Carrying a lower bound's operators from one geometry to the next: 7 electrons in 5 orbitals of the radical N[C](N)F with its F–C–N3–H7 dihedral at 150°

The radical CH₄FN₂ (SMILES N[C](N)F, with its heavy atoms numbered from the left), turned about its C–N3 bond so that the dihedral F–C–N3–H7 is 150° (from 171°). Bond lengths in Å: C–N3 1.41. We keep 7 electrons in 5 localized ROHF/6-31G orbitals of the doublet, and freeze the other 26. Filled in the mean field: 1 = σ(C–N3), 2 = p(F), 3 = sp(N3). Half filled: 4 = sp(C). Empty: 5 = σ*(C–N3).

Let a_p and b_p remove an up and a down electron from orbital p, and E_pq = a_p†a_q + b_p†b_q. Then H = Σ h_pq E_pq + ½ Σ (pq|rs) (E_pq E_rs − δ_qr E_ps) is defined by these rounded integrals, with h_pq = h_qp and (pq|rs) = (qp|rs) = (rs|pq). Any others are set to zero. That can drop small repulsion integrals, apart from their mean field, which we add to h. With that and the rounding, this H is only a model of the active space. Energies are in millihartree.
h11 = −3713, h22 = −2881, h33 = −2946, h44 = −2520, h55 = −2614, h12 = −31, h13 = −133, h14 = 42, h15 = 75, h23 = 12, h24 = −14, h25 = −20, h34 = 33, h35 = 104, h45 = −57
(11|11) = 760, (11|22) = 287, (11|33) = 530, (11|44) = 454, (11|55) = 686, (22|22) = 886, (22|33) = 224, (22|44) = 335, (22|55) = 308, (33|33) = 669, (33|44) = 326, (33|55) = 513, (44|44) = 570, (44|55) = 472, (55|55) = 675
(13|13) = 44, (14|14) = 27, (15|15) = 166, (24|24) = 3, (25|25) = 8, (34|34) = 42, (35|35) = 28, (45|45) = 35
(11|12) = −8, (11|13) = 15, (11|14) = −23, (11|15) = −29, (11|23) = −2, (11|24) = 3, (11|25) = 22, (11|35) = −33, (11|45) = 31, (22|12) = 6, (22|14) = 3, (22|15) = 41, (22|24) = 5, (22|25) = −55, (22|34) = −29, (22|35) = −4, (22|45) = −17, (33|12) = −10, (33|13) = 40, (33|14) = −26, (33|15) = −115, (33|24) = 3, (33|25) = 17, (33|34) = 82, (33|35) = −27, (33|45) = 28, (44|12) = 4, (44|13) = −16, (44|14) = 35, (44|15) = 85, (44|25) = 8, (44|34) = −68, (44|35) = −13, (44|45) = −5, (55|12) = −6, (55|13) = 15, (55|14) = −22, (55|15) = −10, (55|24) = 2, (55|25) = 20, (55|34) = −3, (55|35) = −25, (55|45) = 14
(12|14) = 2, (12|15) = 10, (12|34) = −3, (12|45) = −2, (13|14) = −12, (13|15) = −14, (13|23) = −2, (13|34) = 8, (13|35) = −23, (13|45) = −17, (14|15) = 25, (14|25) = −2, (14|34) = −17, (14|35) = −8, (14|45) = 14, (15|24) = −2, (15|25) = −5, (15|34) = −56, (15|35) = 4, (15|45) = −26, (23|35) = 2, (24|45) = 2, (25|34) = 2, (25|45) = 2, (34|35) = 4, (34|45) = 8, (35|45) = −2

E₀ is the lowest energy of this finite-basis H for 7 electrons with total spin 1/2. ⟨H⟩ is linear in the moments γ_pq = ⟨E_pq⟩ and Γ(pq|rs) = ⟨E_pq E_rs⟩ − δ_qr γ_ps, the spin-free one- and two-electron reduced density matrices (RDMs). As H is real, we can take the state to be real, with γ_pq = γ_qp and Γ(pq|rs) = Γ(rs|pq) = Γ(qp|sr). Minimizing ⟨H⟩ over all values of the moments that meet a chosen set of necessary conditions is a semidefinite program, and gives a lower bound (the variational 2-RDM method, or bootstrap).

Our operators are the excitations E_pq, the triplet excitations M_pq = √6 b_p†a_q, the singlet pairs S_pq = b_q a_p + b_p a_q, the triplet pairs T_pq = √6 a_q a_p, the hole pairs S† and T†, and c_p = √2 a_p and c†. The square roots only clear fractions. Averaging a state over all directions of its spin leaves γ and Γ unchanged, so we always do so, for trial states too. Then γ and Γ determine the averages of our operators' products. Normal ordering gives
⟨E_pq†E_rs⟩ = δ_pr γ_qs + Γ(qp|rs)
⟨M_pq†M_rs⟩ = 3δ_pr γ_qs − Γ(qp|rs) − 2Γ(qs|rp)
⟨S_pq†S_rs⟩ = Γ(pr|qs) + Γ(ps|qr)
For holes, add 2δ_pq w_rs + 2δ_rs w_pq − δ_ps w_rq − δ_rq w_ps to each Γ(pq|rs), where w = δ − γ.

The N-representability conditions that we impose are:
- Sum rules, two for the number of electrons and one for the total spin: Σ γ_pp = 7, Σ_r Γ(pq|rr) = 6γ_pq and Σ Γ(pq|qp) = −12.
- Box bounds: 0 ≤ γ_pp ≤ 2, 0 ≤ Γ(pp|qq) ≤ 4, and any other γ is within ±1 and Γ within ±2.
- ⟨A†A⟩ ≥ 0 for each single operator A above.
- The square O†O has ⟨O†O⟩ ≥ 0 for every real combination O of the operators in a chosen basis, so that their moment matrix ⟨A†B⟩ is positive semidefinite. It has a block for each type of operator, and the constant 1 counts as type E. Complete blocks give the P (S, T), Q (S†, T†) and G (E, M) conditions.

This H is small enough to diagonalize, so we do that first. To make a trial state, we take the main kets of the exact lowest state, and optimize and round their amplitudes. This trial state, which we don't normalize, gives an upper bound. In its kets, pq creates the singlet pair a_p†b_q† + a_q†b_p†, pp creates a_p†b_p†, and a lone p creates a_p†.
ψ = 500|11 22 33 4⟩ − 37|22 33 55 4⟩ + 14|11 22 44 3⟩ − 14|15 22 44 3⟩ − 9|22 33 55 1⟩ − 8|11 22 55 4⟩ + 8|22 33 44 5⟩ − 7|14 22 33 5⟩ + 4|13 22 44 5⟩ − 3|11 22 34 5⟩ + 3|11 22 44 5⟩ − 3|15 22 33 4⟩ − 2|12 33 55 4⟩ + 2|22 44 55 3⟩
Its energy is U ≈ −13068.758, and its correlation energy, counted from its first ket, is 17.8. The orbitals hold 1.99, 2.00, 2.00, 1.00 and 0.01 electrons. By the gap we mean U minus the lower bound, and by a gain or loss a rise or fall of the lower bound. We also solve with complete blocks beforehand, and use that bound and E₀ to judge our progress and decide when to stop.

We start from the 68 operators that come nearest to annihilating ψ, and add 5 by a quick search that, after each solve, takes the candidate with the highest estimated gain per operator. That gives this basis:
Block E: all but the constant, E11, E22, E33, E41, E51, E52 and E53
Block M: all but M41, M42, M43, M44, M52, M53 and M54
Block S: S15, S25, S35, S44, S45, S55
Block S†: all but S45†
Block T: T15, T25, T35, T45
Block T†: all but T45†
Block c: c5
Block c†: c1†, c2†, c3†
The bound is then −13087.65.

At each step we look for single operators or small groups that would rule out the current minimizer, and shortlist them, mainly by cheap estimates that use ψ. We try each candidate by solving again, and keep the one that raises the bound most per operator. Those that we show or work through are picked afterwards: the winner, and a sample that favours large gains and violations. Choices are made before rounding, and ties or very near ties are broken arbitrarily. Gains, losses and computed bounds follow from the rounded gaps, so a very small gain or loss shows as zero. Moments, matrix entries, weights and other diagnostics are each rounded from unrounded values, so they can disagree in the last digits, or show as zero when small. Numbers are computed in floating point unless they are called proved. Proved bounds are rounded outwards, and the windows between them come from the printed numbers, as do percentages. By the minimizer we mean the optimal moments, taken near their analytic centre if they aren't unique.

The dual solution is a certificate: it writes ⟨H⟩ as the bound plus nonnegative terms, such as weighted squares. A term's slack is its value in ψ, so the slacks add up to the gap and show where the bound, or ψ, falls short. In a tight certificate, an operator's square can therefore have a large weight only if the operator nearly annihilates ψ. A certificate's split into squares isn't unique, so squares that we quote in different places can come from different splits. If a square averages to −v at the minimizer, forcing it up to zero should raise the bound by about kv²/2, where k is its stiffness. A new operator often gains more than that, since it allows other squares too. One extra solve gives the stiffness of every square: 1/k = gᵀ(∇²Φ)⁻¹g, where g is the gradient of that average with respect to the independent moments, and Φ = −μ Σ log det is the interior-point solver's barrier, summed over the blocks and scalar inequalities, at the central path's point with μ = gap/200.

Step 1. The gap is 18.89. We try 24 candidates, and show 11.
Slack in each block or other part of the certificate, leaving out any that rounds to zero: E 11.3, M 4.6, S 0.1, S† 2.3, T† 0.6.
Terms with most slack, taking at most one from each block: the square of E15 − 0.25 E34 − 0.21 E14 − 0.19 E43 + … with weight 270 has 8.5; the square of M15 + 0.45 M14 − 0.35 M11 − 0.23 M22 + … with weight 133 has 4.4.
(a) The minimizer has Γ(15|34) = 0.18 (0.06 in ψ; coefficient −112 in ⟨H⟩, counting every term with this moment) and Γ(15|15) = −0.21 (−0.15 in ψ; coefficient 166 in ⟨H⟩). For A = E15, B = E34, C = E43 and D = E51,
⟨A†A⟩ = γ55 + Γ(15|51) = 0.036
⟨A†B⟩ = Γ(15|43) = 0.003, ⟨B†B⟩ = γ44 + Γ(34|43) = 0.016
⟨A†C⟩ = Γ(15|34) = 0.18, ⟨B†C⟩ = Γ(34|34) = 0.00, ⟨C†C⟩ = γ33 + Γ(34|43) = 0.99
⟨A†D⟩ = Γ(15|15) = −0.21, ⟨B†D⟩ = Γ(15|34) = 0.18, ⟨C†D⟩ = Γ(15|43) = 0.00, ⟨D†D⟩ = γ11 + Γ(15|51) = 1.97
So O = A − 0.7B − 0.2C + 0.2D has ⟨O†O⟩ = −0.048, against 0.042 in ψ.
Adding E51 would give the enlarged matrix the lowest eigenvalue −0.042, whose eigenvector's square has stiffness 7100, which suggests a gain of 6.3. It gains 9.75.
(b) The minimizer has Γ(13|41) = 0.07 (0.03 in ψ; coefficient −24 in ⟨H⟩) and Γ(14|45) = −0.18 (−0.02 in ψ; coefficient 28 in ⟨H⟩). For A = S13†, B = S14† and C = S45†,
⟨A†A⟩ = 2 − γ11 − γ33 + Γ(11|33) + Γ(13|31) = 0.01
⟨A†B⟩ = −γ34 + Γ(11|34) + Γ(13|41) = 0.006, ⟨B†B⟩ = 2 − γ11 − γ44 + Γ(11|44) + Γ(14|41) = 0.03
⟨A†C⟩ = Γ(14|35) + Γ(15|34) = 0.21, ⟨B†C⟩ = −γ15 + Γ(14|45) + Γ(15|44) = −0.20, ⟨C†C⟩ = 2 − γ44 − γ55 + Γ(44|55) + Γ(45|54) = 0.97
So O = A − 0.8B − 0.3C has ⟨O†O⟩ = −0.12, against 0.060 in ψ.
Adding S45† would give eigenvalue −0.13 and stiffness 260, so we expect 2.2. It gains 5.40.
Gains from other candidates: the constant → 0.31; E22 → 0.31; M41 → 3.93; M53 → 1.14; M54 → 0.09; S11 → 0.70; S13 → 0.35; S14 → 1.68; T45† → 0.40.
We keep E51, which moves an electron from σ(C–N3) to σ*(C–N3). To see why E15 and E51 go together, note that E15|22 33 55 4⟩ = E51|11 22 33 4⟩. These kets have amplitudes −37 and 500 in ψ, so they cancel in E15 + 0.074 E51. Its square averages to 0.0048 in ψ, against 0.016 for E15 alone. The new certificate has E51 in the square of E15 + 0.42 E21 + 0.37 E14 + 0.11 E51 + …, with weight 408, and its cross terms with E51 supply 88 of the coefficient 166 of Γ(15|15) in ⟨H⟩.

In tables, O combines the new operators, and perhaps some already in the basis, so that its square has a negative average at the minimizer.

Steps 2 to 4, showing only what we keep:
step | gap | add | O | ⟨O†O⟩ | in ψ | gain
2 | 9.14 | S45† | S13† − 0.6 S11† − 0.4 S45† | −0.11 | 0.12 | 4.70
3 | 4.44 | E41 | E45 + 0.1 E41 | −0.012 | 0.012 | 1.42
4 | 3.02 | E11 | E15 + 0.8 E44 − 0.5 E55 − 0.4 E11 + 0.1 E51 − 0.06 E43 | −0.0061 | 0.0043 | 0.68

With 4 operators added, the gap is 2.339. We stop here, and accept this gap against the 1.096 that complete blocks would leave. We try removing each operator in turn, and drop 26 that add little. We keep these, with a gap of 2.523:
Complete blocks: S†
Block E: all but the constant, E12, E14, E21, E22, E24, E32, E33, E42, E52 and E53
Block M: M11, M13, M15, M21, M24, M25, M31, M33, M34, M35, M45, M51, M55
Block S: S44, S55
Block T†: all but T12†, T23†, T25† and T45†

The sum-of-squares certificate for the conditions that we chose, rounded to rational numbers and verified in exact arithmetic, proves E₀ ≥ −13071.282. These are some of its main squares:
weight | operator | slack
517 | E15 − 0.28 E34 + 0.17 E44 − 0.09 E11 + … | 0.24
164 | S33† + 0.32 S34† + 0.21 S11† + 0.1 S13† + … | 0.08
124 | E45 − 0.99 E31 + 0.23 E13 + 0.22 E34 + … | 0.37
61 | M15 + 0.34 M35 + 0.28 M31 − 0.26 M34 + … | 0.20
Since E15 puts an electron into the nearly full σ(C–N3), it nearly annihilates ψ, and its square averages to only 0.016 there.
Since S33† puts an electron into the nearly full sp(N3), it nearly annihilates ψ, and its square averages to only 0.0012 there.

With the trial state, we have proved −13071.282 ≤ E₀ ≤ −13068.758, a window of 2.524, or 14% of ψ's correlation energy. Our earlier diagonalization gave E₀ ≈ −13068.878, so the lower bound is off by 2.404 and the upper by 0.120.

The next geometry: 7 electrons in 5 orbitals of the radical N[C](N)F with its F–C–N3–H7 dihedral at 90°. We number each geometry's orbitals to match the last as well as we can, by their names, integrals and mean-field density, and carry each operator over by those numbers. H now has these integrals:
h11 = −3721, h22 = −2873, h33 = −2914, h44 = −2537, h55 = −2613, h12 = −28, h13 = −72, h14 = 28, h15 = 87, h23 = 24, h24 = −12, h25 = −20, h34 = 24, h35 = 98, h45 = −72
(11|11) = 762, (11|22) = 288, (11|33) = 531, (11|44) = 453, (11|55) = 688, (22|22) = 888, (22|33) = 217, (22|44) = 339, (22|55) = 308, (33|33) = 692, (33|44) = 296, (33|55) = 512, (44|44) = 587, (44|55) = 470, (55|55) = 675
(13|13) = 41, (14|14) = 30, (15|15) = 167, (24|24) = 3, (25|25) = 8, (34|34) = 5, (35|35) = 29, (45|45) = 33
(11|12) = −8, (11|13) = 7, (11|14) = −19, (11|15) = −30, (11|23) = −3, (11|24) = 3, (11|25) = 22, (11|35) = −29, (11|45) = 31, (22|12) = 5, (22|13) = −18, (22|15) = 42, (22|23) = 6, (22|24) = 2, (22|25) = −55, (22|34) = −14, (22|35) = −12, (22|45) = −14, (33|12) = −10, (33|13) = 38, (33|14) = −24, (33|15) = −127, (33|23) = 3, (33|24) = 3, (33|25) = 18, (33|34) = 22, (33|35) = −13, (33|45) = 32, (44|12) = 4, (44|13) = −8, (44|14) = 38, (44|15) = 96, (44|23) = −2, (44|25) = 7, (44|34) = −22, (44|35) = −17, (55|12) = −6, (55|13) = 3, (55|14) = −18, (55|15) = −12, (55|24) = 2, (55|25) = 20, (55|35) = −22, (55|45) = 16
(12|13) = −2, (12|14) = 2, (12|15) = 10, (12|45) = −2, (13|14) = −3, (13|15) = −14, (13|35) = −25, (13|45) = −3, (14|15) = 23, (14|34) = −6, (14|35) = −2, (14|45) = 19, (15|23) = −3, (15|24) = −2, (15|25) = −6, (15|34) = −14, (15|35) = −6, (15|45) = −23, (23|35) = 2, (24|45) = 2, (25|45) = 2, (34|35) = 5

As before, we first diagonalize H, solve with complete blocks, and make a trial state:
ψ = 500|11 22 33 4⟩ − 39|22 33 55 4⟩ − 11|14 22 33 5⟩ − 8|11 22 55 4⟩ − 8|22 33 55 1⟩ + 7|22 33 44 5⟩ − 4|13 22 55 4⟩ − 4|15 22 33 4⟩ − 4|15 22 44 3⟩ − 2|12 33 55 4⟩
Its energy is U ≈ −13026.047, and its correlation energy, counted from its first ket, is 15.0. The orbitals hold 1.99, 2.00, 2.00, 1.00 and 0.01 electrons.

With the same 51 operators, the bound is −13029.43 and the gap is 3.38. This is what removing some of them would lose, for the last H and for this one:
operator | loss before | loss now
E15 | 14.93 | 3.77
E25 | 8.23 | 0.34
E31 | 0.81 | 0.12
E44 | 0.73 | 0.42
E45 | 2.91 | 2.57
M45 | 0.130 | 0.04
S23† | 6.19 | 12.04
T13† | 0.325 | 0.06
T14† | 0.162 | 0.07
T24† | 0.056 | 8.06

Step 1. The gap is 3.38. We try 39 candidates, and show 9.
Slack by part: E 1.34, M 0.49, S 0.10, S† 1.17, T† 0.28.
Terms with most slack: the square of E45 − 0.43 E31 − 0.22 E15 + 0.21 E25 + … with weight 119 has 1.0; the square of S14† + 0.31 S35† + 0.27 S13† − 0.19 S34† + … with weight 102 has 0.8; the square of M11 − 0.57 M15 − 0.42 M31 + 0.35 M55 + … with weight 63 has 0.35.
(a) The minimizer has Γ(45|45) = −0.0063 (0.000 in ψ; coefficient 33 in ⟨H⟩), Γ(11|11) = 1.98, Γ(14|14) = 0.000, Γ(15|15) = −0.171, Γ(44|44) = 0.003 and Γ(55|55) = 0.0157. For O = S55 + 0.9 S44 + 0.1 S11,
⟨O†O⟩ = 2Γ(55|55) + 1.62Γ(44|44) + 0.02Γ(11|11) + 3.6Γ(45|45) + 0.4Γ(15|15) + 0.36Γ(14|14) = 0.0314 + 0.0049 + 0.0396 − 0.0227 − 0.0684 + 0.0000 = −0.0152, against 0.0056 in ψ.
Adding S11 would give eigenvalue −0.0090 and stiffness 7500, so we expect 0.30. It gains 0.13.
(b) The minimizer has Γ(14|45) = −0.08 (−0.04 in ψ; coefficient 38 in ⟨H⟩) and Γ(15|15) = −0.171 (−0.155 in ψ; coefficient 167 in ⟨H⟩). For A = M15, B = M51 and C = M44,
⟨A†A⟩ = 3γ55 − 2Γ(11|55) − Γ(15|51) = 0.0462
⟨A†B⟩ = −3Γ(15|15) = 0.512, ⟨B†B⟩ = 3γ11 − 2Γ(11|55) − Γ(15|51) = 5.95
⟨A†C⟩ = −2Γ(14|45) − Γ(15|44) = 0.164, ⟨B†C⟩ = −2Γ(14|45) − Γ(15|44) = 0.16, ⟨C†C⟩ = 3γ44 − 3Γ(44|44) = 3.00
So O = A − 0.08B − 0.05C has ⟨O†O⟩ = −0.0053, against 0.0043 in ψ.
Adding M44 would give eigenvalue −0.0068 and stiffness 16000, so we expect 0.37. It gains 0.59.
(c) The minimizer has Γ(35|53) = −0.0165 (−0.0138 in ψ; coefficient 29 in ⟨H⟩). For A = E35 and B = E53,
⟨A†A⟩ = γ55 + Γ(35|53) = 0.00058
⟨A†B⟩ = Γ(35|35) = −0.049, ⟨B†B⟩ = γ33 + Γ(35|53) = 1.98
So O = A + 0.02B has ⟨O†O⟩ = −0.00059, against 0.00022 in ψ.
Adding E53 would give eigenvalue −0.0015 and stiffness 120000, so we expect 0.14. It gains 0.22.
Gains from other candidates: E42 → 0.04; E52 → 0.11; M44, M52 and M54 → 1.09; S33 → 0.01; T23† → 0.01; T25† → 0.02.
We keep M44, which flips the spin in sp(C). The new certificate has M44 in the square of M15 − 0.15 M45 + 0.13 M35 − 0.08 M51 − 0.04 M44 + …, with weight 127, and its cross terms with M44 supply 20 of the coefficient 38 of Γ(14|45) in ⟨H⟩.

Step 2. The gap is 2.793. We try 43 candidates, and show 10.
The off-diagonal moments that lower the minimizer's energy most, relative to ψ, are Γ(14|45) = −0.073 (−0.038 in ψ; coefficient 38 in ⟨H⟩), Γ(15|15) = −0.162 (−0.155 in ψ; coefficient 167 in ⟨H⟩) and γ35 = −0.005 (0.000 in ψ; coefficient 196 in ⟨H⟩).
add | lowest eigenvector of the enlarged matrix | eigenvalue −v | eigenvector's square in ψ | k | kv²/2 | gain
E53 | 0.8 E35 − 0.5 E15 + 0.3 E45 + 0.03 E53 + … | −0.0014 | 0.0015 | 110000 | 0.11 | 0.151
M14, M53 | 0.7 M15 − 0.5 M35 + 0.3 M14 + 0.3 M24 + … | −0.0054 | 0.0050 | 15000 | 0.22 | 0.471
M41 | 0.9 M15 − 0.4 M25 − 0.1 M35 − 0.03 M41 + … | −0.0025 | 0.0039 | 35000 | 0.11 | 0.225
M41, M53, M54 | 0.9 M15 − 0.5 M35 − 0.2 M25 − 0.08 M51 + … | −0.0089 | 0.0050 | 12000 | 0.48 | 1.167
M54 | M15 − 0.2 M35 − 0.1 M45 + 0.04 M54 + … | −0.0038 | 0.0050 | 24000 | 0.17 | 0.355
S11 | 0.7 S55 + 0.7 S44 + 0.06 S11 | −0.010 | 0.0021 | 9400 | 0.47 | 0.133
S12 | 0.9 S44 + 0.5 S55 − 0.014 S12 | −0.00038 | 0.0074 | 15000 | 0.001 | 0.006
S33 | 0.9 S44 + 0.5 S55 + 0.011 S33 | −0.00049 | 0.0072 | 16000 | 0.002 | 0.008
T12† | 0.7 T12† − 0.6 T24† − 0.3 T34† − 0.2 T14† + … | −0.0038 | 0.00022 | 4400 | 0.032 | 0.095
T45† | 0.8 T13† − 0.5 T15† − 0.2 T34† + 0.011 T45† + … | −0.00030 | 0.00086 | 120000 | 0.005 | 0.015
We keep M41, M53 and M54.

With 4 operators added, the gap is 1.626. We stop here, and accept this gap against the 0.948 that complete blocks would leave. We try removing each operator in turn, and drop M45, which adds little. The gap is then 1.647.

The sum-of-squares certificate for the conditions that we chose, rounded to rational numbers and verified in exact arithmetic, proves E₀ ≥ −13027.695. These are some of its main squares:
weight | operator | slack
287 | E15 + 0.32 E44 + 0.2 E35 − 0.18 E55 + … | 0.11
245 | M15 − 0.08 M55 − 0.08 M51 − 0.05 M11 + … | 0.23
110 | S33† + 0.24 S11† + 0.18 S34† + 0.07 S13† + … | 0.07
88 | M35 + 0.52 M31 − 0.13 M33 + 0.11 M13 + … | 0.04
Note that M15|22 33 55 4⟩ = −M51|11 22 33 4⟩. These kets have amplitudes −39 and 500 in ψ, so they cancel in M15 − 0.078 M51. Its square averages to 0.0033 in ψ, against 0.039 for M15 alone.

With the trial state, we have proved −13027.695 ≤ E₀ ≤ −13026.046, a window of 1.649, or 11% of ψ's correlation energy. Our earlier diagonalization gave E₀ ≈ −13026.158, so the lower bound is off by 1.537 and the upper by 0.112.

Here is a summary, with the gap that each H has if we give it the final basis, or complete blocks:
F–C–N3–H7 in degrees | gap at first | added | dropped | kept | gap then | with the final basis | with complete blocks
150 | 18.89 | 4 | 26 | 51 | 2.523 | 1.983 | 1.096
90 | 3.38 | 4 | 1 | 54 | 1.647 | 1.647 | 0.948